A sum of squares for free fermions on an infinite zigzag ladder

The c are fermion operators, and n = c†c. The number of particles is free. H is the sum of h over all shifts of the site numbers by multiples of 2. Enclose the ground-state energy per cell, e₀, for
  (a) h = −2n₁ + n₂ − (c†₁c₂ − c†₁c₃ + 2c†₂c₃ + 2c†₂c₄ + h.c.)
  (b) h = n₁ + n₂ − (2c†₁c₂ − c†₁c₃ − c†₂c₃ + c†₂c₄ + h.c.)

Bounds are rounded outwards (lower ones down, upper ones up). Percentages come from the rounded numbers as printed.

(a) The aim is to write the energy as a constant plus squares A†A, whose means cannot be negative. H is unchanged by complex conjugation and shifts. Average the ground state over the group that these generate, and write ≃ between operators that then have equal means. Then h ≃ −2n₁ + n₂ − 2c†₁c₂ + 2c†₁c₃ − 4c†₂c₃ − 4c†₂c₄. Take
  A₁ = 5c₁ − 10c₂ + 4c₃ + 6c₄ − 2c₆
    A₁†A₁ = 25n₁ + 100n₂ + 16n₃ + 36n₄ + 4n₆ − (50c†₁c₂ − 20c†₁c₃ − 30c†₁c₄ + 10c†₁c₆ + 40c†₂c₃ + 60c†₂c₄ − 20c†₂c₆ − 24c†₃c₄ + 8c†₃c₆ + 12c†₄c₆ + h.c.) ≃ 41n₁ + 140n₂ − 52c†₁c₂ + 40c†₁c₃ + 44c†₁c₄ − 20c†₁c₆ − 80c†₂c₃ − 144c†₂c₄ + 40c†₂c₆
  A₂ = 2c†₁ − 4c†₂ − 7c†₃ − 3c†₄ − 2c†₆
    A₂†A₂ = 82 − 4n₁ − 16n₂ − 49n₃ − 9n₄ − 4n₆ + (8c†₁c₂ + 14c†₁c₃ + 6c†₁c₄ + 4c†₁c₆ − 28c†₂c₃ − 12c†₂c₄ − 8c†₂c₆ − 21c†₃c₄ − 14c†₃c₆ − 6c†₄c₆ + h.c.) ≃ 82 − 53n₁ − 29n₂ − 26c†₁c₂ + 28c†₁c₃ − 16c†₁c₄ + 8c†₁c₆ − 56c†₂c₃ − 36c†₂c₄ − 16c†₂c₆
Let W = 3A₁†A₁ + 8A₂†A₂, and compare it with the energy term by term:
operator | coefficient in W | in 180h
c†₁c₂ | 3·(−52) + 8·(−26) = −364 | −360
c†₁c₃ | 3·40 + 8·28 = 344 | 360
c†₂c₃ | 3·(−80) + 8·(−56) = −688 | −720
c†₂c₄ | 3·(−144) + 8·(−36) = −720 | −720
n₁ | 3·41 + 8·(−53) = −301 | −360
n₂ | 3·140 + 8·(−29) = 188 | 180
c†₁c₄ | 3·44 + 8·(−16) = 4 | 0
c†₁c₆ | 3·(−20) + 8·8 = 4 | 0
c†₂c₆ | 3·40 + 8·(−16) = −8 | 0
1 | 8·82 = 656 | 0
So 180h ≃ W − 656 − 59n₁ − 8n₂ + 4c†₁c₂ + 16c†₁c₃ − 4c†₁c₄ − 4c†₁c₆ − 32c†₂c₃ + 8c†₂c₆. As ⟨W⟩ ≥ 0 and products of n's have means in [0, 1] and the other terms in [−½, ½], e₀ ≥ (−656 − 59 − 8 − 2 − 8 − 2 − 2 − 16 − 4)/180 = −757/180 ≥ −4.2056.

For an upper bound, take the state (unnormalized; a ket lists its sites' occupations, and its own creation operators stand in the order of those sites), repeated every four sites:
  2|1100⟩ − 2|1010⟩ − 4|1001⟩ − 4|0110⟩ − 7|0101⟩ − 3|0011⟩ on sites 2, 3, 4 and 5, with ⟨c†₂c₃⟩ = ⟨c†₄c₅⟩ = 18/49, ⟨c†₂c₄⟩ = 10/49, ⟨n₅⟩ = 37/49, ⟨n₂⟩ = 12/49, ⟨c†₃c₄⟩ = 17/98, ⟨c†₃c₅⟩ = −10/49, ⟨n₃⟩ = 69/98, ⟨n₄⟩ = 29/98
The blocks are created one after another. Between two of them, hopping has mean 0, and densities are independent. For two cells, this gives −8·(18/49) − 4·(10/49) − 2·(17/98) + 2·(−10/49) = −221/49 from the hopping and −2·(37/49) + 12/49 − 2·(69/98) + 29/98 = −233/98 from the site terms. So per cell ⟨h⟩ = −675/196 ≤ −3.4438.

Hence −4.2056 ≤ e₀ ≤ −3.4438, a gap of 34% of the energy that the trial state gains by hopping (2.255 per cell). A ring of 12 sites gives −3.864 (uncertified).

(b) Average as before. Then h ≃ n₁ + n₂ − 4c†₁c₂ + 2c†₁c₃ + 2c†₂c₃ − 2c†₂c₄. Take
  A₁ = 4c₁ + 4c₂ + 11c₃ − 10c₄ + 3c₆
    A₁†A₁ = 16n₁ + 16n₂ + 121n₃ + 100n₄ + 9n₆ + (16c†₁c₂ + 44c†₁c₃ − 40c†₁c₄ + 12c†₁c₆ + 44c†₂c₃ − 40c†₂c₄ + 12c†₂c₆ − 110c†₃c₄ + 33c†₃c₆ − 30c†₄c₆ + h.c.) ≃ 137n₁ + 125n₂ − 188c†₁c₂ + 88c†₁c₃ − 14c†₁c₄ + 24c†₁c₆ + 88c†₂c₃ − 140c†₂c₄ + 24c†₂c₆
  A₂ = 7c†₁ + 7c†₂ − 4c†₃ + 2c†₆
    A₂†A₂ = 118 − 49n₁ − 49n₂ − 16n₃ − 4n₆ − (49c†₁c₂ − 28c†₁c₃ + 14c†₁c₆ − 28c†₂c₃ + 14c†₂c₆ − 8c†₃c₆ + h.c.) ≃ 118 − 65n₁ − 53n₂ − 98c†₁c₂ + 56c†₁c₃ + 16c†₁c₄ − 28c†₁c₆ + 56c†₂c₃ − 28c†₂c₆
Let W = A₁†A₁ + A₂†A₂:
operator | in W | in 72h
c†₁c₂ | −188 − 98 = −286 | −288
c†₁c₃ | 88 + 56 = 144 | 144
c†₂c₃ | 88 + 56 = 144 | 144
c†₂c₄ | −140 | −144
n₁ | 137 − 65 = 72 | 72
n₂ | 125 − 53 = 72 | 72
c†₁c₄ | −14 + 16 = 2 | 0
c†₁c₆ | 24 − 28 = −4 | 0
c†₂c₆ | 24 − 28 = −4 | 0
1 | 118 | 0
So 72h ≃ W − 118 − 2c†₁c₂ − 2c†₁c₄ + 4c†₁c₆ − 4c†₂c₄ + 4c†₂c₆. Thus e₀ ≥ (−118 − 1 − 1 − 2 − 2 − 2)/72 = −7/4 = −1.75.

For an upper bound, take the state, repeated every four sites:
  |1100⟩ + 4|1010⟩ + 5|1001⟩ + 5|0110⟩ + 5|0101⟩ − 3|0011⟩ on sites 1, 2, 3 and 4, with ⟨c†₁c₂⟩ = ⟨c†₃c₄⟩ = 45/101, ⟨c†₁c₃⟩ = −20/101, ⟨c†₂c₃⟩ = −11/101, ⟨c†₂c₄⟩ = 20/101, ⟨n₁⟩ = 42/101, ⟨n₂⟩ = 51/101, ⟨n₃⟩ = 50/101, ⟨n₄⟩ = 59/101
For two cells, this gives −8·(45/101) + 2·(−20/101) + 2·(−11/101) − 2·(20/101) = −462/101 from the hopping and 42/101 + 51/101 + 50/101 + 59/101 = 2 from the site terms. So per cell ⟨h⟩ = −130/101 ≤ −1.2871.

Hence −1.75 ≤ e₀ ≤ −1.2871, a gap of 20% of the energy that the trial state gains by hopping (2.287 per cell). A ring of 12 sites gives −1.583.